A Delsarte–Yudin test of an eigenspace embedding of the point graph of a generalized quadrangle of order (4, 6) as a ground state of 1/r⁴ on S⁸³

N = 125 classical particles lie on the unit sphere in ℝ⁸⁴, and r is the chord between two. The energy E sums 1/r⁴ over all 7750 pairs, and E₀ is its minimum. The candidate is the vertices of the point graph of a generalized quadrangle of order (4, 6), which is distance-regular with intersection array {28, 24; 1, 7}, projected on the eigenspace 3 of its adjacency matrix and normalized.

Bounds are rounded outwards (lower ones down, upper ones up). Unlike other decimals, differences from a bound (also as percentages) use its printed value.

A vertex has 28, 96 others at graph distances 1, 2. The eigenvalue equation for the inner products t_i at distance i reads 28t₁ = 3, 1 + 3t₁ + 24t₂ = 3t₁, so they are 3/28, −1/24. Their squares sum to 125/84 over all vertices, which confirms the dimension 125/(125/84) = 84.

With t = x·y = 1 − r²/2, a pair has f(t) = 1/(2 − 2t)². The zonal polynomials of S⁸³ are P₁ = t, P₂ = (84t² − 1)/83, P₃ = (86t³ − 3t)/83, … Decimals are calculated from unrounded values, and then rounded.
t | partners n | f | P₂ | P₃
−1/24 | 96 | 144/625 | −41/3984 | 821/573696
3/28 | 28 | 196/625 | −1/2324 | −2367/911008
So E/N = ½ Σ n f = 9656/625. The candidate's structure factors S_k = 1 + Σ n P_k are S₁ = 0, S₂ = 0, S₃ = 155875/146412, so it's a 2-design. Any configuration's S_k are sums of squares, and for h = Σ c_k P_k,
2E/N = 125c₀ − h(1) + Σ n (f − h) + Σ_(k≥1) c_k S_k.
A bound needs h ≤ f and c₁, c₂, … ≥ 0.

Interpolating f at its own −1/24, −1/24, 3/28, 3/28 gives Newton coefficients 144/625, 6912/15625, 306432/390625, 1.2023, and h = 0.258968 + 0.541033 P₁ + 0.746842 P₂ + 1.16036 P₃. It proves E₀/N ≥ 14.831, and misses the candidate by (c₃S₃)/2 ≈ 0.62.

In an ideal 2-design, the 124 partners would have Σt = −1, Σt² = 41/84. Radau quadrature puts them at −1 and the root of 10332t + 43, that is at −1, −0.0042, with weights 0.49, 123.51. Let h touch f nearby. The divided differences of f at −1, 0, 0 are
order 0: 1/16, 1/4, 1/4
order 1: 3/16, 1/2
order 2: 5/16
Newton's products expand as
t + 1 = 1 + P₁
(t + 1)t = 1/84 + P₁ + (83/84) P₂
So h = 341/1344 + (1/2) P₁ + (415/1344) P₂. The slack f − h = (1/16)(t + 1)t²(7 − 5t)/(1 − t)² is nonnegative on [−1, 1). Hence E₀/N ≥ (125c₀ − h(1))/2 = (125 × 341/1344 − 17/16)/2, and
15.326 ≤ E₀/N ≤ 15.450.

These bounds differ by 0.124, which is 19% of the 0.639 saved over random positions. Of the slack, 26.9% comes from t = −1/24 and 73.1% from t = 3/28.

Lower degrees give 15.25 (degree 1, contacts at −0.008).